A sum of squares for two coupled anharmonic coordinates

(a) A particle in two dimensions has H = −∇² + V with V = x²y²/4 + x²/4 + y²/2 (ħ²/2m = 1). E₀ is its lowest energy. Enclose E₀ between a sum of squares and a Gaussian.
(b) As in (a), with V = x²y²/4 + x²/4 + y².
(c) As in (a), with V = x²y²/4 + x²/4 + 2y².

Bounds are rounded outwards (lower ones down, upper ones up). Gaps and percentages come from the rounded numbers as printed.

(a) For any real vector field W, H = ΣAᵢ†Aᵢ + U with Aᵢ = ∂ᵢ + Wᵢ and U = V + div W − |W|². So E₀ ≥ min U.

W = (x/2, y/2) has div W = 1 and |W|² = x²/4 + y²/4, so
  U = x²y²/4 + y²/4 + 1
and E₀ ≥ 1.

W = (x/2, 7y/10) has div W = 6/5 and |W|² = x²/4 + 49y²/100, so
  U = x²y²/4 + y²/100 + 6/5
and E₀ ≥ 6/5 = 1.2.

Upper bound. Let ψ² be Gaussian with variances (α, β) and mean 0, so that its kinetic energy is 1/(4α) + 1/(4β). Here ⟨V⟩ = αβ/4 + α/4 + β/2. With α = 2/3 and β = 2/3, E₀ ≤ (3/8 + 3/8) + (1/9 + 1/6 + 1/3) = 49/36 < 1.362.

So 1.200 ≤ E₀ ≤ 1.362, a gap of 12% of the zero-point energy. Numerically (uncertified) E₀ ≈ 1.3411. On the same scale the lower bounds 1.000 and 1.200 miss it by 25% and 11%, and the upper by 1.6%.

(b) W = (x/2, y/2) has div W = 1 and |W|² = x²/4 + y²/4, so
  U = x²y²/4 + 3y²/4 + 1
and E₀ ≥ 1.

W = (x/2, y) has div W = 3/2 and |W|² = x²/4 + y², so
  U = x²y²/4 + 3/2
and E₀ ≥ 3/2 = 1.5.

Upper bound. Here ⟨V⟩ = αβ/4 + α/4 + β. With α = 1 and β = 1/2, E₀ ≤ (1/4 + 1/2) + (1/8 + 1/4 + 1/2) = 13/8 = 1.625.

So 1.500 ≤ E₀ ≤ 1.625, a gap of 7.8% of the zero-point energy. Numerically (uncertified) E₀ ≈ 1.6030. On the same scale the lower bounds 1.000 and 1.500 miss it by 38% and 6.4%, and the upper by 1.4%.

(c) W = (x/2, y/2) has div W = 1 and |W|² = x²/4 + y²/4, so
  U = x²y²/4 + 7y²/4 + 1
and E₀ ≥ 1.

W = (x/2, 141y/100) has div W = 191/100 and |W|² = x²/4 + 19881y²/10000, so
  U = x²y²/4 + 119y²/10000 + 191/100
and E₀ ≥ 191/100 = 1.91.

Upper bound. Here ⟨V⟩ = αβ/4 + α/4 + 2β. With α = 1 and β = 1/3, E₀ ≤ (1/4 + 3/4) + (1/12 + 1/4 + 2/3) = 2.

So 1.910 ≤ E₀ ≤ 2.000, a gap of 4.5% of the zero-point energy. Numerically (uncertified) E₀ ≈ 1.9917. On the same scale the lower bounds 1.000 and 1.910 miss it by 50% and 4.1%, and the upper by 0.42%.